Stretching zero-point energy of 1,3-dithietane

Consider the 4 bonds to hydrogen of 1,3-dithietane (SMILES C1SCS1), leaving out all other motion: 1, 2, 3 and 4 are C–H (1.100 Å, a = 1.98 Å⁻¹). With Δrᵢ a bond's extension and aᵢ its Morse parameter, let xᵢ = aᵢΔrᵢ ∈ ℝ, pᵢ = −i∂/∂xᵢ and yᵢ = 1 − exp(−xᵢ). Wilson's kinetic matrix and B3LYP/def2-SVP force constants, rounded and without couplings under 0.4%, give symmetric matrices g and f. In cm⁻¹, H = p·gp + y·fy, with

p·gp = 71.1(p₁² + p₂² + p₃² + p₄²) − 3.7(p₁p₂ + p₃p₄),
y·fy = 33900(y₁² + y₂² + y₃² + y₄²) + 570(y₁y₂ + y₃y₄).

Bound its lowest eigenvalue E. All claims are about this model, not about experiment.

Bounds, including any figure marked "at least", are rounded outwards (lower ones down, upper ones up); within lower bounds, ε and d·η/2 are rounded up, and the bonds' energies down, while the full N is shrunk slightly. The percentages below come from the printed numbers.

Uncoupled, each bond would be a Morse oscillator with energy √(gᵢᵢfᵢᵢ) − gᵢᵢ/4, in all 4·1534.7359 = 6138.9436. Since |2gᵢⱼpᵢpⱼ| ≤ ε(gᵢᵢpᵢ² + gⱼⱼpⱼ²) for ε = |gᵢⱼ|/√(gᵢᵢgⱼⱼ), and likewise for f, paying for the cross terms leaves the shares (0.973, 0.973, 0.973, 0.973) of the gᵢᵢ and (0.991, 0.991, 0.991, 0.991) of the fᵢᵢ. So E ≥ 4·1507.2 = 6028.8, and with one quantum in bond 1 the next level is at least 8939.44.

Completing a square with any vector field F(x) gives p·gp ≥ div F − F·g⁻¹F. Take F = N(y − η) for a matrix N with diagonal d, so that div F = Σdᵢ(1 − yᵢ), and put η = f⁻¹d/2. What remains is a quadratic form, and

E ≥ tr N − d·η/2 whenever f − Nᵀg⁻¹N ⪰ 0.

For N = diag(1538.6, 1538.6, 1538.6, 1538.6) that matrix has the pivots 582, 0.615, 582, 0.615, and E ≥ 6154.4 − 69.25. The choice N = √(gf) makes the matrix vanish. Its trace is half the sum of the harmonic frequencies 3077.2, 3077.2, 3131.9, 3131.9, which before their rounding is at least 6209.1233. It has d = (1552.28, 1552.28, 1552.28, 1552.28) and η = (0.0227, 0.0227, 0.0227, 0.0227), whose unrounded values give d·η/2 ≤ 70.4864. A rounded version that passes the test exactly is N = [1552.27, −13.67, 0, 0; −13.67, 1552.27, 0, 0; 0, 0, 1552.27, −13.67; 0, 0, −13.67, 1552.27], which gives 6138.594.

From above, take the product of exp(−bᵢ(1 − mᵢ)xᵢ + bᵢyᵢ), with b = (21.84, 21.84, 21.84, 21.84) and means ⟨y⟩ = m = (0.0227, 0.0227, 0.0227, 0.0227). Its energy is 3035.150 (kinetic) + 3033.926 (variances) + 70.461 (m·fm). Ritz's method multiplies it by polynomials in y. Each distance below is to the best opposite bound, 6138.644038 or 6138.644040, relative to the anharmonic correction 70.4864.

method | bound | distance | time
N diagonal | ≥ 6085.15 | 76% | 30 ms
N on bonds that meet (8 entries) | ≥ 6138.6369 | 0.010% | 20 ms
N full (16 entries) | ≥ 6138.6369 | 0.010% | 4 ms
degree 0 (1 function) | ≤ 6139.54 | 1.3% | 30 ms
degree 2 (15 functions) | ≤ 6138.658 | 0.020% | 30 ms
degree 4 (70 functions) | ≤ 6138.644054 | 2.3×10⁻⁵% | 40 ms
degree 6 (210 functions) | ≤ 6138.644040 | 2.8×10⁻⁶% | 60 ms

Temple's inequality, with the variance 0.001258 at degree 6 and the next level's bound 8939.44, gives E ≥ 6138.644038. That beats the full N. So 6138.644038 ≤ E ≤ 6138.644040 for 1,3-dithietane, and the uncoupled value is too high by at least 0.29.

Forcing some entries of N to zero, and maximizing its trace again, shows what the 3 kinds of pair with the largest |NᵢⱼNⱼᵢ| are worth; the loss is the fall in the lower bound. Couplings are relative to the geometric mean of the diagonal, and the correlation of the y's is the Ritz state's.

pairs | bonds | in g | in f | correlation | loss
(1,2) (3,4) | C–H, C–H | −0.026 | 0.008 | −0.017 | 53
(1,3) (2,4) | C–H, C–H | 0 | 0 | −2×10⁻¹¹ | <0.3
(1,4) (2,3) | C–H, C–H | 0 | 0 | −2×10⁻¹¹ | <0.3

For other masses, recalculate the full N, and the Ritz value at degree 6 with b and m adapted to the new g. A deuteron on bond 1 makes g₁₁ = 38.34 and 5734.1224 ≤ E ≤ 5734.1301.

Gaps and ratios use the printed bounds unless stated. Intermediate decimals and uncertified values are each rounded from full precision. The final lower bound is from Temple's inequality. The rounded N that is printed proves less.